Stability against breakup of charges (−3, +2, −1, +2) of masses (10, 5, 5, 1) in a plane

Four point charges move in a continuous plane, with H = Σ pᵢ²/2mᵢ + Σᵢ<ⱼ qᵢqⱼ/rᵢⱼ and ħ = 1. Particles 1 to 4 have charges −3, +2, −1, +2 and masses 10, 5, 5, 1. E is the bottom of the spectrum, at zero total momentum. Labels such as 12 name groups of particles. Is there a bound state, and by how much?

All bounds are rounded outwards (lower ones down, upper ones up). Percentages come from the printed numbers and, except the first trial function's, are rounded down.

By the HVZ theorem the continuum starts at the lowest breakup into two fragments. A trial energy proves binding only against lower bounds on those. A fragment with no attraction counts as 0, and a pair with attraction −g/r and ν = 1/mᵢ + 1/mⱼ has −2g²/ν. Triples are bounded below by a verified local energy (Barta) or by their pairs. Upper bounds come from Gaussians or from their own breakups. Rounded outwards:
12: g = 6, ν = 0.3, energy −240
14: g = 6, ν = 1.1, energy [−65.455, −65.454]
23: g = 2, ν = 0.4, energy −20
34: g = 2, ν = 1.2, energy [−6.667, −6.666]
123: [−240.402, −240.000], not shown to be below its pair 12
124: [−249.754, −248.962], at least 3.7% below its pair 12
134: [−65.560, −65.454], not shown to be below its pair 14
234: [−20.029, −20.000], not shown to be below its pair 23

The breakups are:
fragments | their charges | energy
124 + 3 | +1, −1 | [−249.754, −248.962]
12 + 34 | −1, +1 | [−246.667, −246.666]
123 + 4 | −2, +2 | [−240.402, −240.000]
14 + 23 | −1, +1 | [−85.455, −85.454]
134 + 2 | −2, +2 | [−65.560, −65.454]
234 + 1 | +3, −3 | [−20.029, −20.000]
13 + 24 | −4, +4 | 0
The lowest is 124 + 3. If the lowest breakup has oppositely charged fragments, their 1/r tail binds them. Here every breakup is of that type. So the system is bound whatever a trial function gives.

A first trial function is exp(−Σ aᵢⱼrᵢⱼ²), with a₁₂ = 630, a₁₄ = 4.6, a₂₃ = 1.9, a₃₄ = 2.6 and the rest zero. Its kinetic energy is Σaν ≈ (630 × 0.3 + 4.6 × 1.1 + 1.9 × 0.4 + 2.6 × 1.2) ≈ 197.9. Each ⟨1/r⟩ is √(2π/Ω), where Ω is the pair's resistance in a network of conductances aᵢⱼ: Ω₁₂ = 0.001585, Ω₁₃ = 0.2813, Ω₁₄ = 0.1756, Ω₂₃ = 0.2812, Ω₂₄ = 0.1765, Ω₃₄ = 0.2537. The potential energy is −6 × 62.96 + 3 × 4.726 − 6 × 5.982 − 2 × 4.727 + 4 × 5.966 − 2 × 4.977 ≈ −395.0. The total, about −197.1, is 21% short of −249.754.

Sums of such Gaussians, with every aᵢⱼ locally optimized as a random search adds terms, under a growing cap on their widths, give in ball arithmetic the upper bounds U. Margins are relative, and rounded down.
Gaussians | U | margin below −249.754 | below −248.962 (no proof) | seconds
1 | −197.1 | −21.1% | −20.9% | 0.02
3 | −245.4 | −1.75% | −1.44% | 0.08
8 | −250.5 | 0.298% | 0.617% | 0.2
20 | −252.733 | 1.19% | 1.51% | 0.8
60 | −253.369 | 1.44% | 1.77% | 2.5
200 | −253.429 | 1.47% | 1.79% | 10

U first passes −249.754 with eight Gaussians. The system is bound, by at least 3.67. A separate splitting of H into triples gives E ≥ −257.90, so the binding energy is at most 8.94.

In the last trial state (⟨1/r⟩ is rounded so as to raise the energy, and ⟨r⟩ is uncertified):
pairs | qᵢqⱼ | ⟨1/r⟩ | ⟨r⟩ | ⟨r⟩ of the pair alone
12 | −6 | 79.442 | 0.0253 | 0.0250
13 | +3 | 5.0698 | 0.290 | –
14 | −6 | 9.2630 | 0.221 | 0.0917
23 | −2 | 5.2095 | 0.290 | 0.100
24 | +4 | 8.5357 | 0.223 | –
34 | −2 | 6.7782 | 0.280 | 0.300